Both sides of a second-order energy for a quadratic potential in three dimensions

A particle in three dimensions has H = −∇² + V with V = r² (ħ²/2m = 1). E₀ is its lowest energy with angular momentum ℓ = 3. Writing ψ = r³Yf(r), with Y a spherical harmonic, makes f a radial function in 9 dimensions, with ∇²f = f″ + 8f′/r and weight r⁸. Adding εO to V, with O = 1/r⁴ and small ε > 0, changes E₀ by ε⟨O⟩ − ε²χ to second order. Enclose χ.

Bounds are rounded outwards (lower ones down, upper ones up). Percentages come from the rounded numbers as printed.

This is the harmonic problem, with the state φ = e^(−r²/2) and a gap Δ = 4 above it in its sector. Averaging over the normalized φ², ⟨rⁿ⁺²⟩/⟨rⁿ⟩ = (n + 9)/2, so ⟨1/r⁸⟩ = 16/105 and ⟨1/r⁴⟩ = 4/35. Then Q = O − ⟨O⟩ = 1/r⁴ − 4/35 has the variance ⟨16/1225 − 8/(35r⁴) + 1/r⁸⟩ = 16/1225 − 32/1225 + 16/105 = 512/3675, and χ = (Qφ, (H − E₀)⁻¹Qφ) ≤ ⟨Q²⟩/Δ = 128/3675 < 0.03483.

For any g let J = 2⟨gQ⟩ − ⟨g′²⟩, with g′ = dg/dr, and Rφ = Qφ − (H − E₀)gφ. Then ⟨R⟩ = 0 and χ − J = (Rφ, (H − E₀)⁻¹Rφ), so J ≤ χ ≤ J + ⟨R²⟩/Δ.

Take g = −r²/60, so that R = r²/15 − 29/70 + 1/r⁴. With ⟨1/r²⟩ = 2/7, ⟨r²⟩ = 9/2 and ⟨r⁴⟩ = 99/4 as well,
  ⟨gQ⟩ = ⟨r²/525 − 1/(60r²)⟩ = 3/350 − 1/210 = 2/525
  ⟨g′²⟩ = ⟨r²/900⟩ = 1/200
  ⟨R²⟩ = ⟨r⁴/225 − 29r²/525 + 841/4900 + 2/(15r²) − 29/(35r⁴) + 1/r⁸⟩ = 11/100 − 87/350 + 841/4900 + 4/105 − 116/1225 + 16/105 = 947/7350
so χ ≥ 4/525 − 1/200 = 11/4200 > 0.00261 and χ ≤ 11/4200 + 947/29400 = 128/3675 < 0.03483.

Take g = 1/(8r²) − r²/240, so that R = r²/60 − 53/280 + 1/(2r²) − 1/(4r⁴). With ⟨1/r⁶⟩ = 8/105 as well,
  ⟨gQ⟩ = ⟨r²/2100 − 31/(1680r²) + 1/(8r⁶)⟩ = 3/1400 − 31/5880 + 1/105 = 47/7350
  ⟨g′²⟩ = ⟨r²/14400 + 1/(240r²) + 1/(16r⁶)⟩ = 1/3200 + 1/840 + 1/210 = 421/67200
  ⟨R²⟩ = ⟨r⁴/3600 − 53r²/8400 + 12347/235200 − 83/(420r²) + 193/(560r⁴) − 1/(4r⁶) + 1/(16r⁸)⟩ = 11/1600 − 159/5600 + 12347/235200 − 83/1470 + 193/4900 − 2/105 + 1/105 = 103/23520
so χ ≥ 47/3675 − 421/67200 = 1023/156800 > 0.00652 and χ ≤ 1023/156800 + 103/94080 = 4/525 < 0.00762.

So 0.00652 ≤ χ ≤ 0.00762, a gap of 17% of χ itself. Numerically (uncertified) χ ≈ 0.006590. On the same scale the lower bounds 0.00261 and 0.00652 miss it by 60% and 1.1%, and the upper bounds 0.03483, 0.03483 and 0.00762 by 429%, 429% and 16%.